The one-dimensional soft-Coulomb model of [Li–H–He–H]³⁺

Four electrons on a continuous line repel by w(r) = 1/√(r² + 0.25), in atomic units. Fixed nuclei of charges 3, 1, 2 and 1 at x = −5, −1, 1 and 5 attract each with v(x) = −3/√((x + 5)² + 0.25) − 1/√((x + 1)² + 0.25) − 2/√((x − 1)² + 0.25) − 1/√((x − 5)² + 0.25). E is the lowest singlet, and E′ the lowest triplet. Nuclear repulsion is not included.

Bounds, including those on v and orbital energies, are rounded outwards (lower ones down, upper ones up). Gaps come from the printed numbers.

Cutting the line at ±11 with Neumann conditions can only lower E, and v ≥ −0.828 outside. With one, two, three or four electrons out there, their repulsion dropped and the rest bounded as below, the energy is at least −12.166 − 0.828 = −12.994, −8.782 − 2 × 0.828 = −10.438, −4.967 − 3 × 0.828 = −7.451 or −4 × 0.828 = −3.312. So a lower bound for |x| < 11 holds on the whole line, up to −12.994.

At the nuclei, v(−5) = −6 − 1/√16.25 − 2/√36.25 − 1/√100.25 = −6.680, v(−1) = −3/√16.25 − 2 − 2/√4.25 − 1/√36.25 = −3.880, v(1) = −3/√36.25 − 1/√4.25 − 4 − 1/√16.25 = −5.231 and v(5) = −3/√100.25 − 1/√36.25 − 2/√16.25 − 2 = −2.962. Inside the cuts, orbitals 1 to 7 have energies of at least −4.967, −3.991, −3.059, −2.768, −2.257, −2.143, −1.871. Dropping w gives E ≥ −2 × 4.967 − 2 × 3.991 = −17.916.

A preliminary trial state gives E ≤ −14.56. Bazley's inequality w ≥ P[P(w + c)⁻¹P]⁻¹P − c holds for any projection P and shift c > 0. If P keeps the orbital products with energy under the cutoff −14.56 + 6c, all others stay at or above −14.56, and a finite matrix gives the bound. Projected singly, the pairs in the orbitals (1,1,2,2), even or odd under exchange, would trade means for harmonic means:
pair | number | ⟨w⟩ | 1/⟨1/(w + 0.1)⟩ − 0.1
(1,1) even | 1 | 1.462 | 1.319
(1,2) odd | 3 | 0.176 − 2×10⁻⁶ ≈ 0.176 | 0.174
(1,2) even | 1 | 0.176 + 2×10⁻⁶ ≈ 0.176 | 0.174
(2,2) even | 1 | 1.307 | 1.104
First order is about −17.916 + 1.462 + 3 × 0.176 + 0.176 + 1.307 ≈ −14.443. The cutoff −13.96 keeps 50 singlets and gives −14.698. The best trial state's main configurations in the first eight orbitals have these uncertified weights.
orbitals | energy | in that matrix's lowest state | in the best trial state
(1,1,2,2) | −2 × 4.967 − 2 × 3.991 = −17.916 | 0.9348 | 0.9058
(1,1,2,3) | −2 × 4.967 − 3.991 − 3.059 = −16.984 | 0.0337 | 0.0461
(1,1,3,3) | −2 × 4.967 − 2 × 3.059 = −16.052 | 0.0085 | 0.0109
(1,1,2,5) | −2 × 4.967 − 3.991 − 2.257 = −16.182 | 0.0081 | 0.0099
(1,1,2,7) | −2 × 4.967 − 3.991 − 1.871 = −15.796 | 0.0049 | 0.0064
(1,2,2,7) | −4.967 − 2 × 3.991 − 1.871 = −14.820 | 0.0024 | 0.0033
(2,2,4,4) | −2 × 3.991 − 2 × 2.768 = −13.518 | left out | 0.0018
all others | – | 0.0076 | 0.0158

Rayleigh–Ritz with walls at ±11 gives upper bounds, and gaps are relative to w's effect, 3.34.
c | cutoff | Neumann states | lower | upper | gap | time
0.1 | −13.96 | 50 | −14.70 | −14.55 | 4.5% | 0.11 s
0.3 | −12.76 | 133 | −14.646 | −14.569 | 2.3% | 0.22 s
0.7 | −10.36 | 677 | −14.610 | −14.578 | 0.96% | 0.99 s
So −14.610 ≤ E ≤ −14.578. Removing electrons in turn (the least spin is lowest, by Lieb–Mattis) leaves [Li–H–He–H]⁴⁺ in [−12.160, −12.148], costing 2.418 to 2.462, then [Li–H–He–H]⁵⁺ in [−8.78178, −8.78177], costing 3.36622 to 3.37823, then [Li–H–He–H]⁶⁺ in [−4.96643, −4.96642], costing 3.81534 to 3.81536.

The same method encloses the other state.
state | bound without w (inside the cuts) | main orbitals and weight | lower | upper | minus E
lowest triplet | −16.984 | (1,1,2,3), 96% | −14.170 | −14.143 | [0.408, 0.467]

Moving the four nuclei gives:
spacings | nuclear repulsion | that plus E | E′ − E
3, 1, 3 | 2w(1) + 5w(3) + 7w(4) + 3w(7) = 5.5968 | [−10.911, −10.879] | [0.890, 0.963]
3.5, 1.5, 3.5 | 2w(1.5) + 5w(3.5) + 7w(5) + 3w(8.5) = 4.4245 | [−10.975, −10.944] | [0.607, 0.679]
4, 2, 4 | 2w(2) + 5w(4) + 7w(6) + 3w(10) = 3.6728 | [−10.938, −10.905] | [0.408, 0.467]
4.5, 2.5, 4.5 | 2w(2.5) + 5w(4.5) + 7w(7) + 3w(11.5) = 3.1469 | [−10.915, −10.864] | [0.267, 0.360]
5.5, 3.5, 5.5 | 2w(3.5) + 5w(5.5) + 7w(9) + 3w(14.5) = 2.4544 | [−10.906, −10.849] | [0.168, 0.266]
So along this path the total has a local minimum between (3, 1, 3) and (4, 2, 4).